Magnetization steps of spins 1/2 on a 10-site fragment of the body-centred cubic lattice

All 10 sites have spin s = 1/2. H = Σ J Sᵢ·Sⱼ over 16 bonds:
J = 1 on 1–3, 1–4, 1–5, 2–3, 2–5, 2–6, 3–7, 3–8, 4–7, 4–9, 5–7, 5–8, 5–9, 5–10, 6–8, 6–10
Bound the lowest energy E(S) of each total spin. With M the total Sᶻ, which M are provably the ground state's in H − hM?

Bounds on E(S) are rounded outwards (lower ones down, upper ones up), and the largest ε is rounded up. Gaps, steps and percentages come from the printed numbers.

The polarized state has E(5) = 16×0.25 = 4. A magnon Σ uᵢS⁻ᵢ lowers this by ε if εuᵢ = Σⱼ J sⱼ(uᵢ − uⱼ). Here Σⱼ J sⱼ is 1.5 on {1,2,4,6,7,8}, 2 on {3}, 3 on {5} and 1 on {9,10}, which leads to ε(ε − 1/2)(ε − 3/2)²(ε − 5/2)(ε² − (7/2)ε + 11/4)(ε³ − (13/2)ε² + (47/4)ε − 6) = 0. The largest ε is the top root of ε³ − (13/2)ε² + (47/4)ε − 6, just under 3.8568. Magnons are bosons whose hard cores and SᶻSᶻ repulsion (J > 0) only raise the energy, so E(5 − k) ≥ 4 − 3.8568k, and ε is the saturation field.

For S = 2, split H − (15/8)M into solvable pieces, whose minima add up to a lower bound. S(A) sums the spins on the sites A, and a ⊗ b → c gives the sizes of two spins and of their sum. M′ is a piece's own M:
  (3/14) S₄·S₉ − (3/14)M′ is least at 1/2 ⊗ 1/2 → 0: (3/14)×(−3/4) − (3/14)×0 = −9/56; likewise S₆·S₁₀
  (5/56) S₃·S(1,7) − (15/112)M′ is least at 1/2 ⊗ 1 → 1/2: (5/56)×(−1) − (15/112)×(1/2) = −5/32; likewise S₃·S(2,8)
  (3/28) S₃·S(1,2,7,8) is least at 1/2 ⊗ 2 → 3/2: (3/28)×(−3/2) = −9/56
  (15/56) S₄·S(1,9) − (45/112)M′ is least at 1/2 ⊗ 1 → 1/2: (15/56)×(−1) − (45/112)×(1/2) = −15/32; likewise S₄·S(7,9), S₆·S(2,10) and S₆·S(8,10)
  (9/28) S₅·S(9,10) − (27/56)M′ is least at 1/2 ⊗ 1 → 1/2: (9/28)×(−1) − (27/56)×(1/2) = −9/16
  (3/7) S₅·S(1,2,7,8,9,10) is least at 1/2 ⊗ 3 → 5/2: (3/7)×(−2) = −6/7
  (27/56) S(1,7)·S(3,4) − (27/56)M′ is least at 1 ⊗ 1 → 0: (27/56)×(−2) − (27/56)×0 = −27/28; likewise S(2,8)·S(3,6)
  (3/28) S(3,5)·S(1,2,7) − (9/56)M′ is least at 1 ⊗ 3/2 → 1/2: (3/28)×(−5/2) − (9/56)×(1/2) = −39/112; likewise S(3,5)·S(1,2,8), S(3,5)·S(1,7,8) and S(3,5)·S(2,7,8)
  (1/4) S(4,5)·S(1,7,9) − (3/8)M′ is least at 1 ⊗ 3/2 → 1/2: (1/4)×(−5/2) − (3/8)×(1/2) = −13/16; likewise S(5,6)·S(2,8,10)
Bonds in several pieces get their full J: 27/56 + 4×3/28 + 5/56 = 1 on 1–3; 27/56 + 15/56 + 1/4 = 1 on 1–4; 3/7 + 1/4 + 3×3/28 = 1 on 1–5; 2×15/56 + 1/4 + 3/14 = 1 on 4–9; 3/7 + 9/28 + 1/4 = 1 on 5–9 (and bonds equivalent by symmetry). The pieces' fields total 27/56 + 45/112 + 3/8 + 3×9/56 + 15/112 = 15/8 on 1, 2, 7, 8; 2×27/56 + 4×9/56 + 2×15/112 = 15/8 on 3; 27/56 + 2×45/112 + 3/8 + 3/14 = 15/8 on 4, 6, 9, 10; 27/56 + 2×3/8 + 4×9/56 = 15/8 on 5. The sum is −2×9/56 − 2×5/32 − 9/56 − 4×15/32 − 9/16 − 6/7 − 2×27/28 − 4×39/112 − 2×13/16 = −253/28, so at M = S, E(S) ≥ −253/28 + (15/8)S.

A moment bound minimizes ⟨H⟩ requiring only ⟨O†O⟩ ≥ 0 for spin polynomials O of a given degree (at degree 3, scalars and vectors on connected sites), and that S² acts as S(S+1) in the moments used. From degree 2 it also uses two facts about a sector's lowest state: ⟨[H, Sᵢ·Sⱼ×Sₖ]⟩ = 0, and ⟨[O, [H, O]]⟩ ≥ 0 for O = Σ c Sᵢ·Sⱼ. At S = 2 the sizes are 17 (<0.1 s), 172 (0.1 s) and 470 (0.5 s) moments. Certified bounds on E(S), with the pieces retuned for each S:
S | multiplets | magnons ≥ | pieces ≥ | degree 1 ≥ | degree 2 ≥ | degree 3 ≥ | trial ≤
4 | 9 | 0.143 | 0.000 | −6.928 | 0.143 | 0.143 | 0.144
3 | 35 | −3.714 | −3.048 | −9.341 | −2.526 | −2.511 | −2.510
2 | 75 | −7.571 | −5.286 | −11.120 | −4.464 | −4.433 | −4.429
1 | 90 | −11.428 | −6.000 | −11.533 | −5.809 | −5.804 | −5.803
0 | 42 | −15.284 | −6.000 | −9.341 | −5.023 | −5.015 | −5.014

Relative to the spectrum's width, about 4 + 5.803 = 9.803, the worst gaps to the trial energies are 105% for magnons (at S = 0), 10% for pieces (at S = 0), 72% for degree 1 (at S = 4), 0.36% for degree 2 (at S = 2) and 0.041% for degree 3.

M = S is lowest wherever its trial energy − hS is below the lower bound − hS′ of every other spin S′. That proves these steps below saturation:
  M = 1 between h = 0 and −4.433 + 5.803 = 1.37
  M = 2 between h = −4.429 + 5.804 = 1.375 and −2.511 + 4.429 = 1.918
  M = 3 between h = −2.51 + 4.433 = 1.923 and 0.143 + 2.51 = 2.653
  M = 4 between h = 0.144 + 2.511 = 2.655 and 4 − 0.144 = 3.856
The widest of these, at 1/5 of the full M, spans 36% of the saturation field. With the upper and lower bounds swapped, the same test shows that S = 0 is never lowest at any h ≥ 0. The graph is bipartite, so Lieb–Mattis gives S = 1 at h = 0 without any numerics.